Casimir bounds for Mn₇ as a ring of 7 with third-neighbour bonds

All 7 sites are Mn³⁺ (s = 2). H = Σ J Sᵢ·Sⱼ over 14 bonds (model values, cm⁻¹):
J = 6 on 1–2, 1–7, 2–3, 3–4, 4–5, 5–6, 6–7
J = 4 on 1–4, 1–5, 2–5, 2–6, 3–6, 3–7, 4–7
Bound E₀, the lowest of its 78,125 energies, by splitting H into solvable pieces.

Bounds are rounded outwards (lower ones down, upper ones up). Gaps, the slack and its shares come from the printed numbers.

If H is a sum of pieces, E₀ is at least the sum of their lowest eigenvalues. S(A) sums the spins on the sites A, so S(A)² = Σ s(s+1) + 2Σ Sᵢ·Sⱼ. Two such spins of sizes a and b, coupled to c (written a ⊗ b → c), have S(A)·S(B) = [c(c+1) − a(a+1) − b(b+1)]/2. Images are under the 14 symmetries generated by (2 7)(3 6)(4 5) and (1 2 3 4 5 6 7).

Minimizing each bond, E₀ ≥ −7×6×2×(2 + 1) − 7×4×2×(2 + 1) = −420. That would need S₁·S(2,4,5,7) = −4×6 = −24, below its minimum −18.

A star is a site with some of its neighbours. A linear program shares the couplings among stars:
  2 S₁·S(2,4,5,7) ≥ −2×2×(8 + 1) = −36 [7 images]
  S₁·S(2,7) ≥ −2×(4 + 1) = −10; likewise S₂·S(1,3), S₃·S(2,4), S₄·S(3,5), S₅·S(4,6), S₆·S(5,7) and S₇·S(1,6)
Pairs in several pieces get their full J: 2×2 + 2×1 = 6 on 1–2; 2×2 = 4 on 1–4 (and pairs equivalent by symmetry). So E₀ ≥ −7×36 − 7×10 = −322. No weights do better: ⟨Sᵢ·Sⱼ⟩ = −5 on 1–2, 1–7, 2–3, 3–4, 4–5, 5–6, 6–7; −4 on 1–4, 1–5, 2–5, 2–6, 3–6, 3–7, 4–7 obeys all such inequalities at this energy. But it makes S(1,2,5)² = 18 + 2×(−5 − 2×4) = −8, below its minimum 0.

Adding triangles:
  2 S₁·S(2,7) ≥ −2×2×(4 + 1) = −20; likewise S₂·S(1,3), S₃·S(2,4), S₄·S(3,5), S₅·S(4,6), S₆·S(5,7) and S₇·S(1,6)
  S(1,2,5)² ≥ 0; likewise S(1,4,5)², S(1,4,7)², S(2,3,6)², S(2,5,6)², S(3,4,7)² and S(3,6,7)²
Pairs in several pieces get their full J: 3×2 = 6 on 1–2; 2×2 = 4 on 1–4 (and pairs equivalent by symmetry). Subtract the squares' s(s+1) terms, 21×6 = 126. So E₀ ≥ −7×20 − 126 = −266. Bicliques such as S(1,3)·S(2,4,7) gain nothing.

S(A)², S(B)² and S(A)·S(B) commute, so mixed pieces are solvable too, bonded or not:
  (7/6) S₁·S(2,4,5,7) + (7/30) S(2,4,5,7)² is least at 2 ⊗ 5 → 3: (7/6)×(−12) + (7/30)×30 = −7 [7 images]
  (8/5) S₁·S(2,7) + (2/5) S(2,7)² is least at 2 ⊗ 4 → 2: (8/5)×(−10) + (2/5)×20 = −8 [7 images]
  −(11/10) S₁·S(3,6) + (11/30) S(3,6)² is least at 2 ⊗ 3 → 5: −(11/10)×6 + (11/30)×12 = −11/5 [7 images]
Pairs in several pieces get their full J: 2×8/5 + 2×7/6 + 7/15 = 6 on 1–2; 4/5 + 3×7/15 − 2×11/10 = 0 on 1–3; 2×7/6 + 11/15 + 2×7/15 = 4 on 1–4 (and pairs equivalent by symmetry). Subtract the squares' s(s+1) terms, (259/15)×6 = 518/5. So E₀ ≥ −7×7 − 7×8 − 7×11/5 − 518/5 = −224.

Any state's mean energy bounds E₀ from above. A collinear state with 2, 4, 6 down frustrates 1–5, 1–7, 2–6, 3–7 and gives −6×24 − 4×16 + 3×16 + 24 = −136. In a coupled state Sᵢ acts as gᵢS(A) (projection theorem), with g = 1 at first. Joining A to B adds the energy K times the product S(A)·S(B), where K = Σ J gᵢgⱼ over the bonds between them:
  Align S(2,4) to 4: g = 1/2.
  Align S(5,7) to 4: g = 1/2.
  S(5,7) with S₆, 4 ⊗ 2 → 2: product (6 − 20 − 6)/2 = −10, K = 2×6×(1/2) = 6, energy −60; g scales by (20 − 10)/6 = 5/3 and −2/3.
  S₁ with S(5,6,7), 2 ⊗ 2 → 2: product (6 − 6 − 6)/2 = −3, K = 4×(5/6) + 6×(5/6) = 25/3, energy −25; g scales by 1/2 and 1/2.
  S(1,5,6,7) with S(2,4), 2 ⊗ 4 → 2: product (6 − 6 − 20)/2 = −10, K = 6×(1/2)×(1/2) + 4×(1/2)×(1/2) + 2×4×(5/12)×(1/2) + 6×(5/12)×(1/2) + 4×(−1/3)×(1/2) = 4.75, energy −47.5; g scales by (6 − 10)/6 = −2/3 and 5/3.
  S(1,2,4,5,6,7) with S₃, 2 ⊗ 2 → 0: product (0 − 6 − 6)/2 = −6, K = 2×6×(5/6) + 4×(2/9) + 4×(−5/18) = 88/9, energy −176/3.
So E₀ ≤ −60 − 25 − 47.5 − 176/3 = −1147/6, with S = 0.

method | certified E₀ | relative gap to −216.52
14 bonds | ≥ −420.00 | 94%
+ 77 stars | ≥ −322.00 | 49%
+ 7 triangles | ≥ −266.00 | 23%
+ 21 bicliques | ≥ −266.00 | 23%
21 pieces as above | ≥ −224.00 | 3.5%
SDP, ⟨O†O⟩ ≥ 0 for O linear in the spins (3 moments, <0.1 s) | ≥ −264.43 | 22%
SDP, O quadratic (27 moments, <0.1 s) | ≥ −218.66 | 0.99%
collinear | ≤ −136.00 | 37%
coupled | ≤ −191.16 | 12%
diagonalization (blocks ≤ 1260, 2 s) | −216.53 to −216.52 | 0

Uncertified ⟨Sᵢ·Sⱼ⟩, averaged over images, in the ground state (coupled state in brackets): −4.46 (−3.87) on 1–2, −1.04 (−1.02) on 1–4. The last split's slack, −216.52 + 224 = 7.48, divides among its pieces by how far their means in that state (from unrounded correlations) exceed their minima:
piece | mean | minimum | share with images
1.6 S₁·S(2,7) + 0.4 S(2,7)² | −7.472 | −8 | 49%
−1.1 S₁·S(3,6) + (11/30) S(3,6)² | −1.87 | −2.2 | 31%
(7/6) S₁·S(2,4,5,7) + (7/30) S(2,4,5,7)² | −6.79 | −7 | 20%

Diagonalization finds S = 0 for the ground state. It puts other total spins, led by 1, above −210.83, so at least 5.69 cm⁻¹ higher.